Moment bounds for ions of spin 1/2 and 3/2 joined by a ligand at 95°

The cluster has six orbitals and eight electrons, with model parameters in eV:
- ion A: orbital d₁ at ε = −1; U = 5
- ligand L: orbitals x and y at ε = −6; U = 3, J = 0.6
- ion B: orbitals d₁, d₂ and d₃ at ε = −7.8; U = 5, J = 0.8
Each atom has Σ εᵢnᵢ + U Σ nᵢ↑nᵢ↓, plus Kanamori's (U − 5J/2)nᵢnⱼ − 2J Sᵢ·Sⱼ + J(c†ᵢ↑c†ᵢ↓cⱼ↓cⱼ↑ + h.c.) for each pair of its orbitals. The hopping −t Σσ (c†ᵢσ cⱼσ + h.c.) has t = 0.88 for A(d₁)–L(x); t = −0.88 for B(d₁)–L(x); t = 0.81 for A(d₁)–L(y) and B(d₁)–L(y).

E(S) is this finite model's lowest energy with total spin S, measured from −28.6 eV, the rounded minimum without hopping. Do high-degree operators on single atoms or bilinears between atoms give the better lower bound?

Bounds are rounded outwards (lower ones down, upper ones up). Gaps and percentages come from the printed numbers, and those marked ≤ are rounded up.

Writing n(s) for n electrons with spin s, the interacting atoms have these lowest energies at and near their fillings:
- A: 0(0) at 0; 1(1/2) at −1; 2(0) at 3
- L: 2(0) at −9.6; 2(1) at −10.8; 3(1/2) at −12; 4(0) at −12
- B: 2(0) at −11.4; 2(1) at −13; 3(1/2) at −13.2; 3(3/2) at −15.6; 4(0) at −10; 4(1) at −11.6

Without hopping, a lowest state has 1(1/2) on A, 4(0) on L and 3(3/2) on B, at −1 − 12 − 15.6. With it, numerical eigenvectors give E(0) ≤ 1.3052, E(1) ≤ −0.65308 and E(2) ≤ −0.65518. For certified lower bounds we minimize ⟨H⟩ over symmetric moments that make ⟨X†Y⟩ positive semidefinite for X and Y in one list for the whole cluster, in a state annihilated by Σnᵢ − 8, by the total Sᶻ − S and S⁺, and by operators that lead to an impossible sector. The list always has 1, c, c† and the bilinears within each atom.

One route adds the bilinears between atoms, which gives the D, Q and G conditions. The other makes each interacting atom's density matrix positive, and adds the spin-½ parts of its cubic operators c†cc and quintic ones c†c†ccc, with adjoints, in which just one orbital, a hopping one, appears an odd number of times. For example, with L's orbitals numbered in order, the commutator of c₁↑ with that atom's energy is −6c₁↑ + 3n₁↓c₁↑ + 1.2n₂↑c₁↑ + 1.8n₂↓c₁↑ − 0.6S⁻₂c₁↓ + 0.6c†₁↓c₂↓c₂↑. Spin dressing adds Sᶻc↑ + S⁻c↓, with an ion's spin and another atom's hopping electron.

constraints | moments for each S | seconds | E(1) ≥ | E(2) ≥ | gap/|E(1)|
atomic density matrices | 165, 165 | 0.3 | −0.7444 | −0.6605 | 14%
those + cubic | 315, 315 | 0.9 | −0.6802 | −0.65519 | 4.2%
those + cubic + quintic | 827, 827 | 6.1 | −0.6784 | −0.65519 | 3.9%
DQG | 278, 278 | 0.4 | −0.65309 | −0.65519 | ≤0.01%
DQG + atomic density matrices | 323, 323 | 1 | −0.65309 | −0.65519 | ≤0.01%
both routes | 923, 923 | 9.7 | −0.65309 | −0.65519 | ≤0.01%
both + spin dressing | 1227, 1227 | 20 | −0.65309 | −0.65519 | ≤0.01%

For the triplet, which hopping takes down to −0.653 eV, DQG ends within 0.01 meV, while the atomic route leaves 25.32 meV. The trial states put the triplet 2.1 meV above the quintet, and the table proves at least 2.09 meV. These are some uncertified optimal moments for S = 1, each rounded on its own, where a hop is Σσ (c†c + h.c.).

mean of | first row | with cubic | DQG | last row | trial state, symmetrized
electrons in A(d₁) | 1.000 | 1.033 | 1.068 | 1.068 | 1.068
electrons in L(x) | 1.856 | 1.915 | 1.925 | 1.925 | 1.925
electrons in L(y) | 1.959 | 1.930 | 1.939 | 1.939 | 1.939
electrons in B(d₁) | 1.000 | 1.060 | 1.068 | 1.068 | 1.068
electrons in B(d₂) | 1.092 | 1.031 | 1.000 | 1.000 | 1.000
spin squared on A | 0.750 | 0.725 | 0.699 | 0.699 | 0.699
spin squared on B | 3.426 | 3.535 | 3.631 | 3.631 | 3.631
hop A(d₁)–L(x) | 0.661 | 0.419 | 0.375 | 0.375 | 0.375
hop A(d₁)–L(y) | 0.203 | 0.373 | 0.335 | 0.335 | 0.335
hop L(x)–B(d₁) | −0.657 | −0.395 | −0.375 | −0.375 | −0.375
hop L(y)–B(d₁) | 0.199 | 0.351 | 0.335 | 0.335 | 0.335
spin product of A and B | −1.066 | −1.108 | −1.138 | −1.138 | −1.138

Scaling every hopping changes the comparison as follows, leaving out S = 2 (within 1 meV throughout).

S | factor | E(S) ≤ | with cubic | gap | DQG | gap
1 | 0.25 | −0.044410 | −0.04454 | 0.29% | −0.044411 | ≤0.01%
1 | 0.5 | −0.17431 | −0.1763 | 1.1% | −0.17433 | ≤0.02%
1 | 2 | −2.18730 | −2.447 | 12% | −2.18735 | ≤0.01%
1 | 4 | −7.2841 | −7.611 | 4.5% | −7.2874 | 0.045%